Is there a gap in a chain of 4 species with biased exchange?

Each site of an infinite chain has the states |0⟩, |1⟩, |2⟩, |3⟩, and H = Σhᵢ, where hᵢ acts on 2 consecutive sites as P₁ + P₂ + P₃ + 2P₄ + 3P₅ + (1/4)P₆, with orthogonal projectors on
P₁: |01⟩ − 2|10⟩
P₂: |02⟩ − 2|20⟩
P₃: |03⟩ − 2|30⟩
P₄: |12⟩ − 2|21⟩
P₅: |13⟩ − 4|31⟩
P₆: the span of |11⟩, |22⟩, |33⟩
Bound Δ, the infimum of the positive spectrum over all finite defects and domain walls between zero-energy states.

All bounds are rounded outwards (lower ones down, upper ones up). The percentage width comes from the printed bounds.

The moves conserve the counts N(1), N(2) and N(3). Up to period 3, the repeating patterns on which no term acts are 0 and 23.

Upper bounds. H maps a finite defect in such patterns only to other shapes and positions of it, and any positive level among these is at least Δ (z is the Bloch phase per step, tried at ±1). A search of hundreds of defects for low levels gave these examples:
- …2323 1 2323… and …3232 1 3232… form a closed class, which travels in steps of 2. On it 85H = [[274,−60−68z⁻¹], [−60−68z,151]]. At z = 1 the lowest level is (425 − √80665)/170 ≤ 0.8294.
- …000 1 000… only hops, in steps of 1. On it 5H = 5 − 2z − 2z⁻¹. At z = 1 this is 1/5.
- …000 11 2323… reaches more than 1000 shapes. Keeping 3, 10, 40, 200, 1000 of them, always adding the narrowest neighbour (widths up to 3, 4, 5, 7, 8), and minimizing ⟨H²⟩/⟨H⟩, which ignores zero modes, gives Δ ≤ 0.997, 0.547, 0.258, 0.155, 0.1400.

On 3 sites, h₁+h₂ splits the strings on which it acts into connected classes. Those with the lowest nonzero levels are:
001 010 100 (and 4 more with this spectrum): [[1,−2,0], [−2,5,−2], [0,−2,4]]/5, eigenvalues 0, 3/5, 7/5
011 101 110 (and 2 more with this spectrum): [[9,−8,0], [−8,20,−8], [0,−8,21]]/20, characteristic polynomial 400x³ − 1000x² + 661x − 93, eigenvalues 0.192, 0.804, 1.50
012 021 102 120 201 210: [[3,−4,−2,0,0,0], [−4,9,0,0,−2,0], [−2,0,5,−2,0,0], [0,0,−2,6,0,−4], [0,−2,0,0,5,−2], [0,0,0,−4,−2,12]]/5, characteristic polynomial x(5x − 3)(5x − 7)(25x³ − 150x² + 271x − 134), eigenvalues 0, 3/5, 0.805, 7/5, 2.30, …
111 (and 2 more with this spectrum): 1/2
112 121 211 (and 1 more with this spectrum): [[13,−16,0], [−16,40,−16], [0,−16,37]]/20, characteristic polynomial 400x³ − 1800x² + 1969x − 322, eigenvalues 0.198, 1.41, 2.90
113 131 311 (and 1 more with this spectrum): [[29,−48,0], [−48,204,−48], [0,−48,209]]/68, characteristic polynomial 4624x³ − 30056x² + 50005x − 10119, eigenvalues 0.234, 2.45, 3.82
223 (and 3 more with this spectrum): 1/4

A short certificate, checked exactly, is M = {h₁,h₂} + ΣᵢΣ_P aᵢ(P) g(P) Pᵢ ≥ 0, where h = Σg(P) P:
projector | g | a₁, a₂ | g − Σa
P₁, P₂, P₃ | 1 | 0.6, 0.35 | 0.05
P₄ | 2 | 1, 0.95 | 0.05
P₅ | 3 | 1.6, 1.35 | 0.05
P₆ | 1/4 | 0.1, 0.1 | 0.05
The anticommutators have total weight 1 at distance 1, as in H², and farther terms commute and have products ≥ 0. So the translates of M add up to at most H² − 0.05H, and Δ ≥ 0.05.

Lower bounds. Let εₘ be the least nonzero level of m consecutive terms with open ends. Terms more than 1 apart commute, so their products are ≥ 0, and ‖h‖ ≤ 3. Squaring the block and adding its translates, as Knabe did, then gives Δ ≥ (mεₘ − 3)/(m − 1), which no length below makes positive. More flexibly, a semidefinite program makes Σᵢⱼhᵢhⱼ/(m − |i − j|) − γΣhᵢ/m + Y⊗1 − 1⊗Y ≥ 0 on the block, where Y acts on the excited states of m − 1 terms, within each class of strings that they connect. Over all translates Y cancels and only distant products are missing, so H² ≥ γH and Δ ≥ γ.
m | largest matrix | εₘ ≥ | in the class of | unknowns in Y | γ | seconds
2 | 6 | 0.1923 | 011 | 8 | 0.100 | 0.06
3 | 12 | 0.1560 | 0112 | 100 | 0.128 | 0.2
4 | 30 | 0.1425 | 00112 | 960 | 0.1308 | 1
5 | 90 | 0.1375 | 000112 | 8986 | 0.1311 | 119

What mattered at m = 4. Each version of that inequality is limited by a worst block state (uncertified), whose products at distance 0, 1, … add up to about the best γ, in units of its energy. With Y = 0 it has 6, 22, 64, 8% of its energy on successive terms, whereas Y forces equal shares.
version | % of its energy in the leading parts of h | products by distance | γ
Y = 0 | P₆: 78, P₁: 18, P₄: 3, P₂: 1 | 0.4439, −0.3849, 0.0014, 0.0001 | 0.0605
no products beyond distance 1 | P₆: 87, P₁: 6, P₄: 5, P₂: 2, the rest: <1 | 0.399, −0.276 | 0.122
full | P₆: 81, P₁: 16, P₄: 2, the rest: 1 | 0.412, −0.282, 0.002, 0.0001 | 0.1308

So 0.1311 ≤ Δ ≤ 0.1400, a width of 6.4% of the upper bound.